An exciton in one subband of a thick well in a magnetic field

The attraction v is the mean of 1/√(r² + z²) over a Gaussian separation z with standard deviation w = 2. In excitonic units the relative motion in the continuum plane has H = −½∇² + V, with V = −v + 0.0078125r² for equal masses and zero pseudomomentum in a field B = 0.25. Enclose E, the second level with angular momentum m = 1.

Bounds are rounded outwards (lower ones down, upper ones up), and coefficients so as to lower each tangent and raise the parabola. Gaps and percentages come from the printed numbers.

On radial functions, with measure r dr, H = −½(d²/dr² + (1/r)d/dr) + 0.5/r² + V. Near 0, v ≈ 0.3989 ln(4.239/r), and far out v ≈ 1/r − 2/r³. Since V ≥ −1/r, the Coulomb level with one node, n = 5/2, gives E ≥ −1²/(2·2.5²) = −2/25. V is convex in 1/r, so it lies above its tangent at r = 3.9, 0.3226 − 1.705/r. Hence E ≥ 0.3226 − 1.705²/(2·2.5²) ≥ 0.09. V is concave in r², so it lies below the parabola −0.2627 + 0.01084r² that touches at r = 5.2. Its frequency is ω = √0.02168, so E ≤ −0.2627 + 4ω ≤ 0.3263.

Some values, each from the unrounded v:
r | r·v | V | tangent | parabola
0.1 | 0.150 | −1.50 | −16.7 | −0.263
0.5 | 0.433 | −0.864 | −3.09 | −0.260
1 | 0.614 | −0.606 | −1.38 | −0.252
2 | 0.790 | −0.364 | −0.530 | −0.219
4 | 0.913 | −0.103 | −0.104 | −0.0893
5 | 0.938 | 0.00763 | −0.0184 | 0.00830
7 | 0.965 | 0.245 | 0.0790 | 0.268
10 | 0.982 | 0.683 | 0.152 | 0.821
20 | 0.995 | 3.08 | 0.237 | 4.07

Temple's E ≥ ⟨H⟩ − variance/(ρ − ⟨H⟩) needs a floor ρ under all but two levels of m = 1. The tangent at r = 4.7, with n = 7/2, gives 0.495 − 2.448²/(2·3.5²) ≥ 0.2503, which is below E. Counting nodes in a staircase below V gives ρ = 0.53.

Lehmann's and Ritz's bounds from r (1 + αr)exp(−αr), with a geometric sequence of α chosen afresh in each row. The moments (uncertified) are Ritz's, and the variance is that of the mixture with the highest Temple bound. Gaps are relative to the last ⟨v⟩.
functions | first α | ratio | ⟨r⟩ | ⟨v⟩ | variance | lower | upper | gap/⟨v⟩ | seconds, given the α
2 | 0.75 | 1.2 | 5.04 | 0.252 | 0.022 | 0.202 | 0.294 | 0.37 | 0.01
3 | 0.88 | 1.2 | 4.91 | 0.244 | 0.0070 | 0.246 | 0.273 | 0.11 | 0.01
4 | 1 | 1.2 | 4.77 | 0.247 | 0.0029 | 0.2560 | 0.2659 | 0.040 | 0.01
6 | 0.6 | 1.2 | 4.71 | 0.247 | 6.8e-4 | 0.2609 | 0.2631 | 0.0089 | 0.02
9 | 0.7 | 1.2 | 4.72 | 0.246 | 4.2e-5 | 0.26246 | 0.26261 | 6.1e-4 | 0.02
13 | 0.6 | 1.2 | 4.72 | 0.246 | 4.6e-6 | 0.262575 | 0.262589 | 5.7e-5 | 0.03
18 | 0.5 | 1.2 | 4.72 | 0.246 | 1.3e-6 | 0.2625833 | 0.2625869 | 1.5e-5 | 0.04

So 0.2625833 ≤ E ≤ 0.2625869. Half of the variance comes from r < 4.7 with two functions, and from r < 11 with 18. Relative to ⟨v⟩, the earlier lower bounds fall short of the best upper one by 139% (Coulomb) and 70% (tangent).

Varying B:
B | tangent | parabola | lower | upper
0.0875 | −0.0403 | 0.0647 | 0.01413 | 0.01414
0.175 | 0.025 | 0.201 | 0.14185 | 0.14187
0.25 | 0.09 | 0.3263 | 0.26258 | 0.26259
0.35 | 0.1848 | 0.4992 | 0.43166 | 0.43169
0.7 | 0.546 | 1.1327 | 1.05750 | 1.05761